A moment hierarchy for spins 1 on a triangulated polyhedron with 16 vertices

All 16 sites have spin s = 1. H = Σ J Sᵢ·Sⱼ over 42 bonds:
J = 1 on the path 1–2–…–16, 1–3, 1–4, 2–4, 2–11, 2–14, 2–15, 3–5, 3–9, 3–11, 4–7, 4–14, 5–7, 5–8, 5–9, 6–8, 7–13, 7–14, 8–12, 8–13, 9–11, 9–12, 10–12, 11–15, 12–15, 13–15, 13–16, 14–16
It has 4.3×10⁷ states and 12 site symmetries. Enclose its ground-state energy E₀.

Bounds are rounded outwards (lower ones down, upper ones up). Gaps and percentages come from the printed bounds.

Luttinger–Tisza. As a matrix, J + diag(μ) ⪰ 0 for μ = 1.61 on {1,6,10,16} and 2.45 on {2,3,4,5,7,8,9,11…15}. Then H + ½Σ μSᵢ² is a sum of squares, and E₀ ≥ −½Σ μ s(s+1) = −½(4×1.61×2 + 12×2.45×2) ≥ −35.840. With s² instead, unentangled states have ⟨H⟩ ≥ −17.920.

Or split H into solvable pieces and their symmetry images, and add up the minima. S(A) sums the spins on the sites A:
  0.25 S₂·S(1,11,14,15) ≥ −0.25×1×(4 + 1) = −1.25 [12 images]
  0.375 S(1,2,3,4)² ≥ 0; likewise S(5,6,7,8)², S(9,10,11,12)² and S(13,14,15,16)²
  0.125 S(2,3,11)² ≥ 0 [12 images]
  0.125 S(2,11,15)² ≥ 0; likewise S(3,5,9)², S(4,7,14)² and S(8,12,13)²
Pairs in several pieces get their full J: 0.75 + 0.25 = 1 on 1–2, 2–3; 4×0.25 = 1 on 2–11, 2–14 (and pairs equivalent by symmetry). Subtract the squares' s(s+1) terms, 12×2 = 24. So E₀ ≥ −12×1.25 − 24 = −39.

From above, couple spins of sizes a and b to c (a ⊗ b → c), step by step. In a coupled state Sᵢ acts as gᵢS(A) (projection theorem), with g = 1 at first. Joining A to B adds the energy K times the product S(A)·S(B), where K = Σ J gᵢgⱼ over the bonds between them:
  Align S(1,5,7) to 3: g = 1/3, inner bonds 1×1 = 1.
  Align S(2,16) to 2: g = 1/2.
  Align S(3,10,15) to 3: g = 1/3.
  Align S(4,6) to 2: g = 1/2.
  Align S(9,13) to 2: g = 1/2.
  S(2,16) with S₁₄, 2 ⊗ 1 → 1: product (2 − 6 − 2)/2 = −3, K = 2×1×(1/2) = 1, energy −3; g scales by (6 − 3)/2 = 3/2 and −1/2.
  S(2,14,16) with S₁₁, 1 ⊗ 1 → 2: product (6 − 2 − 2)/2 = 1, K = 1×(3/4) = 0.75, energy 0.75; g scales by 1/2 and 1/2.
  S(2,11,14,16) with S(3,10,15), 2 ⊗ 3 → 1: product (2 − 6 − 12)/2 = −8, K = 3×1×(1/3)×(3/8) + 3×1×(1/3)×(1/2) + 1×(−1/4)×(1/3) = 19/24, energy −19/3; g scales by (6 − 8)/2 = −1 and 2.
  S(2,3,10,11,14,15,16) with S₈, 1 ⊗ 1 → 2: product (6 − 2 − 2)/2 = 1, K = 0, energy 0; g scales by 1/2 and 1/2.
  S(1,5,7) with S(4,6), 3 ⊗ 2 → 1: product (2 − 12 − 6)/2 = −8, K = 5×1×(1/3)×(1/2) = 5/6, energy −20/3; g scales by (12 − 8)/2 = 2 and −1.
  S(1,4,5,6,7) with S₁₂, 1 ⊗ 1 → 2: product (6 − 2 − 2)/2 = 1, K = 0, energy 0; g scales by 1/2 and 1/2.
  S(1,4,5,6,7,12) with S(2,3,8,10,11,14,15,16), 2 ⊗ 2 → 2: product (6 − 6 − 6)/2 = −3, K = 461/576, energy −461/192; g scales by 1/2 and 1/2.
  S(1…8,10,11,12,14,15,16) with S(9,13), 2 ⊗ 2 → 0: product (0 − 6 − 6)/2 = −6, K = 5×1×(1/6)×(1/2) + 4×1×(1/4)×(1/2) + 1×(−1/8)×(1/2) + 1×(1/16)×(1/2) + 1×(−3/32)×(1/2) = 161/192, energy −161/32.
So E₀ ≤ 1 − 3 + 0.75 − 19/3 − 20/3 − 461/192 − 161/32 = −4163/192, with S = 0.

Matrix-product states of spin 0 keeping 10, 30, 100 and 300 multiplets (19 s) certify E₀ ≤ −23.397, −24.085, −24.400 and −24.467. From below, minimize ⟨H⟩ over moments that obey ⟨O†O⟩ ≥ 0 for O in a growing span of operators, and two commutator conditions that any ground state meets. Quadratics are Sᵢ·Sⱼ, Sᵢ×Sⱼ and the symmetric traceless tensors SᵢᵃSⱼᵇ (also with i = j). Gaps are relative to the best trial energy, −24.467:
  the identity and the 16 spins, which is Luttinger–Tisza with the best μ (12 moments, <0.1 s): E₀ ≥ −35.749, gap 46%
  + quadratics on the 42 bonds (250 moments, 0.2 s): E₀ ≥ −26.356, gap 7.7%
  + quadratics on 96 pairs within distance 2 (606 moments, 1 s): E₀ ≥ −25.623, gap 4.7%
  + quadratics on all 120 pairs (640 moments, 2 s): E₀ ≥ −25.622, gap 4.7%
  + ⟨[H, Sᵢ·Sⱼ×Sₖ]⟩ = 0 (640 moments, 2 s): E₀ ≥ −25.617, gap 4.7%
  + ⟨[O†, [H, O]]⟩ ≥ 0 (640 moments, 7 s): E₀ ≥ −25.513, gap 4.3%
So −1.5946 ≤ E₀/16 ≤ −1.5291. Entanglement gains at least −17.92 + 24.467 = 6.547, and the enclosure's width, 1.046, is 16% of that.

The quadratics gain 10.127 in reaching −25.622. That bound falls to −27.098 (15% of the gain lost) without Sᵢ·Sⱼ, falls to −31.312 (56% of the gain lost) without Sᵢ×Sⱼ and barely changes without the tensors.

Uncertified mean ⟨Sᵢ·Sⱼ⟩ in the last relaxation (trial state in brackets), for 84 of the 120 pairs:
  distance 1: −0.869 (−0.836) on 12 pairs like 1–2, −0.092 (−0.063) on 12 pairs like 2–3, −0.672 (−0.628) on 12 pairs like 2–11, −0.988 (−1.025) on 6 pairs like 2–14
  distance 2: 0.731 (0.770) on 12 pairs like 1–5, −0.143 (−0.246) on 12 pairs like 1–7, −0.035 (−0.139) on 12 pairs like 2–5
  distance 3: −0.372 (−0.356) on 6 pairs like 1–6
The pieces' gap of 59% arises as the trial state's unrounded correlations give 0.25 S₂·S(1,11,14,15) ≈ −0.78 against −1.25, 0.375 S(1,2,3,4)² ≈ 0.98 against 0, 0.125 S(2,3,11)² ≈ 0.32 against 0 and 0.125 S(2,11,15)² ≈ 0.28 against 0.

With ⟨H⟩ at most the trial energy, quadratics and commutators certify that in any ground state ⟨Sᵢ·Sⱼ⟩, averaged over the 12 pairs like 2–3, is in [−0.478, 0.353], which leaves its sign open. Likewise S(S+1) ≤ 6.4, so the total spin is at most 2.